Rydberg blockade on a 7-site patch of the honeycomb lattice, at detuning Δ = 2

7 atoms sit on a triangular grid of spacing 1 (dots are empty):
 1   2   .   3
   .   4   5
 .   6   .   .
   .   7   .
A radius of 1.3 blockades 6 pairs: 1–2, 2–4, 3–5, 4–5, 4–6, 6–7. No such pair may be doubly excited. In units of half the Rabi frequency, H = −Σ σˣᵢ − Δk on the allowed configurations, where k counts excited atoms and Δ = 2. Bound the lowest energy E₀.

Bounds, including those on Hψ/ψ, ⟨k⟩ and the cliques' levels, are rounded outwards (lower ones down, upper ones up). Widths come from the printed bounds.

Keeping the blockade only inside the cliques {1,2}, {3,5}, {4}, {6,7} enlarges the space, which can only lower the energy. Each clique is then a superatom whose drive grows as √size, with lowest level −(2 + √(4 + 4×2))/2 > −2.733 and −(2 + √(4 + 4×1))/2 > −2.415, so E₀ ≥ −3×2.733 − 2.415 = −10.614.

Off-diagonal elements are ≤ 0, so E₀ ≥ min Hψ/ψ for any ψ > 0 (Barta). The N(k) configurations with k excitations leave at most F(k) atoms free to be excited. Take ψ = 1.52ᵏ. Then Hψ/ψ (last column) is lowest for an excited set that leaves the most free:
k | N | such a set | its free atoms | F | −k/1.52 − 2k − 1.52F ≥
0 | 1 | {} | {1…7} | 7 | −10.64
1 | 7 | {1} | {3…7} | 5 | −10.26
2 | 15 | {1,3} | {4,6,7} | 3 | −9.88
3 | 11 | {1,3,4} | {7} | 1 | −9.5
4 | 1 | {1,3,4,7} | {} | 0 | −10.64
So this ψ gives E₀ ≥ −10.64. From above, ψ = 2.1ᵏ weights the rows by N×4.41ᵏ ≈ 1, 30.9, 292, 943, 378. The unrounded weights give ⟨k⟩ ≥ 3.013, so E₀ ≤ −(2 + 2/2.1)⟨k⟩ ≤ −8.89.

Now let ψ be any function of k. Barta gives E₀ ≥ −9.98 if every ratio r(k) = ψ(k+1)/ψ(k) has F(k)r(k) ≤ 9.98 − 2k − k/r(k−1). Rounding each down:
  r(0) = 9.98/7 → 1.425
  r(1) = (9.98 − 2 − 1/1.425)/5 → 1.455
  r(2) = (9.98 − 4 − 2/1.455)/3 → 1.535
  r(3) = (9.98 − 6 − 3/1.535)/1 → 2.025
and finally 9.98 − 8 − 4/2.025 ≈ 0.0047 ≥ 0. This is a tridiagonal eigenproblem with squared off-diagonals (k+1)F(k) = 7, 10, 9, 4. Rayleigh's upper bound replaces F(k) by its mean (k+1)N(k+1)/N(k), giving 7, 2²×15/7 ≈ 8.57, 3²×11/15 ≈ 6.60, 4²×1/11 ≈ 1.45.

Or each excited atom brings its own factor:
atoms | neighbours | factor | true occupation ≈
1, 3, 7 | 1: {2} | 1.96 | 0.84
2, 5, 6 | 2: {1,4} | 0.74 | 0.005
4 | 4: {2,5,6} | 1.96 | 0.83
Of the 35 configurations, none is worse than the first of these three:
  none excited, all free: −4×1.96 − 3×0.74 ≥ −10.060
  {2,5,6} excited, none free: −6 − 3/0.74 ≥ −10.055
  {1,3,4,7} excited, none free: −8 − 4/1.96 ≥ −10.041
So E₀ ≥ −10.060, against −10.64 with one factor.

Barta's and Rayleigh's bounds, each optimized separately, with parameters counted after symmetry and widths relative to the 1.6844 that driving provably gains below −8:
  ψ(k), from the two tridiagonal eigenvalues (4 parameters): [−9.9777, −9.0943], 52%
  a factor per excited atom (3 parameters): [−10.0458, −9.6824], 22%
  × a function of k (6 parameters): [−9.7771, −9.6831], 5.6%
  × a factor per free atom (8 parameters): [−9.6995, −9.6843], 0.90%
  × pair factors at distance 2 in the blockade graph (9 parameters): [−9.6968, −9.6843], 0.74%
  eigenvector (all 35 configurations): [−9.6845, −9.6844]

Eigenvectors also give E₀ ≥ −8.8572 at Δ = 1.75 and −10.5394 at 2.25. By concavity in Δ, the ground state's ⟨k⟩ lies between 4(9.6844 − 8.8572) = 3.3088 and 4(10.5394 − 9.6844) = 3.42. So a measurement finds the one maximum independent set with probability ≥ ⟨k⟩ − 3 ≥ 0.3088 (numerically 0.51).